Ranking four arrangements of C₃¹⁶⁺ at R = 0.5 bohr

Two electrons move in the continuum around fixed charges Z = 6, 6 and 6. In atomic units Ĥ is the sum of h = −∇²/2 − ΣZ/r for each electron and the Coulomb energies among the electrons and among the centres. With R = 0.5, the shapes are:
(a) C(1), C(2) and C(3) lie on a line in that order, with spacing R (D∞h)
(b) C(1) and C(3) are each a distance R from C(2), at an angle of 90° (C2v, in the yz plane)
(c) C(1) and C(3) are each a distance R from C(2), at an angle of 120° (C2v, in the yz plane)
(d) C(1), C(2) and C(3) form an equilateral triangle of side R (D3h)
How are their lowest singlets and triplets ordered?

Bounds are rounded outwards (lower ones down, upper ones up). Widths come from the printed bounds.

Each shape's own Coulomb energy, and certified bounds on its lowest one-electron levels, are:

shape | centres' energy | lower bounds on the levels of h
(a) | 2·36/0.5 + 36/1 = 180 | 1σg −43.098, 1σu −36.055, 2σg −31.279
(b) | 2·36/0.5 + 36/0.7071 ≈ 194.912 | 1a₁ −44.843, 1b₂ −36.914, 2a₁ −33.975
(c) | 2·36/0.5 + 36/0.866 ≈ 185.57 | 1a₁ −43.751, 1b₂ −36.484, 2a₁ −32.286
(d) | 3·36/0.5 = 216 | 1a₁′ −47.676, 1e′ −36.981, 1a₂″ −25.036

The electrons' repulsion is positive, so filling those levels gives a lower bound, called bare. Bazley's bound restores part of the repulsion, by the Cauchy–Schwarz inequality 1/r₁₂ ≥ (Q r₁₂ Q)⁻¹ on a set Q of orbital pairs. Correlated Gaussians give the upper bound. If that lies below Bazley's bound ρ on the next level of the same symmetry (or a later one, if several are treated together), their residual, weighted by the inverse kinetic energy, gives a third lower bound (Temple and Lehmann). The lowest singlet has no node and so is totally symmetric, while for other spins the lower bounds are taken over every symmetry and Gaussians are tried in the likeliest. The leading configurations' weights are uncertified. Energies below include the centres' own, unrounded. Each enclosure's width is divided by the difference between the table's highest and lowest upper bounds, and braces group overlapping enclosures.

singlet | lowest found | bare | Bazley | best enclosure | width
(a) | ¹Σg⁺ (1σg)² 99% | 93.804 | 96.726 | [96.9830437, 96.9831183] | 0.00028%
(b) | ¹A₁ (1a₁)² 99% | 105.225 | 108.048 | [108.223170, 108.223363] | 0.00072%
(c) | ¹A₁ (1a₁)² 99% | 98.067 | 100.975 | [101.197177, 101.197332] | 0.00058%
(d) | ¹A₁′ (1a₁′)² over 99% | 120.648 | 123.516 | [123.6727585, 123.6728061] | 0.00018%

So (a) < (c) < (b) < (d), with (a) the lowest of these by at least 4.2140587. Of 6 comparisons with the upper bounds, the bare bounds settle 6, Bazley's 6 and the best 6. Without the centres' energy the order is (d) < (b) < (c) < (a).

triplet | lowest found | bare | Bazley | best enclosure | width
(a) | ³Σu⁺ 1σg 1σu over 99% | 100.847 | 102.499 | [102.5556110, 102.5556873] | 0.00025%
(b) | ³B₂ 1a₁ 1b₂ over 99% | 113.154 | 114.943 | [114.973405, 114.973560] | 0.00050%
(c) | ³B₂ 1a₁ 1b₂ over 99% | 105.334 | 107.048 | [107.113346, 107.113474] | 0.00042%
(d) | ³E′ 1a₁′ 1e′ over 99% | 131.343 | 133.343 | [133.377428, 133.377681] | 0.00082%

So (a) < (c) < (b) < (d), with (a) the lowest of these by at least 4.5576587. Of 6 comparisons with the upper bounds, the bare bounds settle 6, Bazley's 6 and the best 6. Without the centres' energy the order is (d) < (b) < (c) < (a).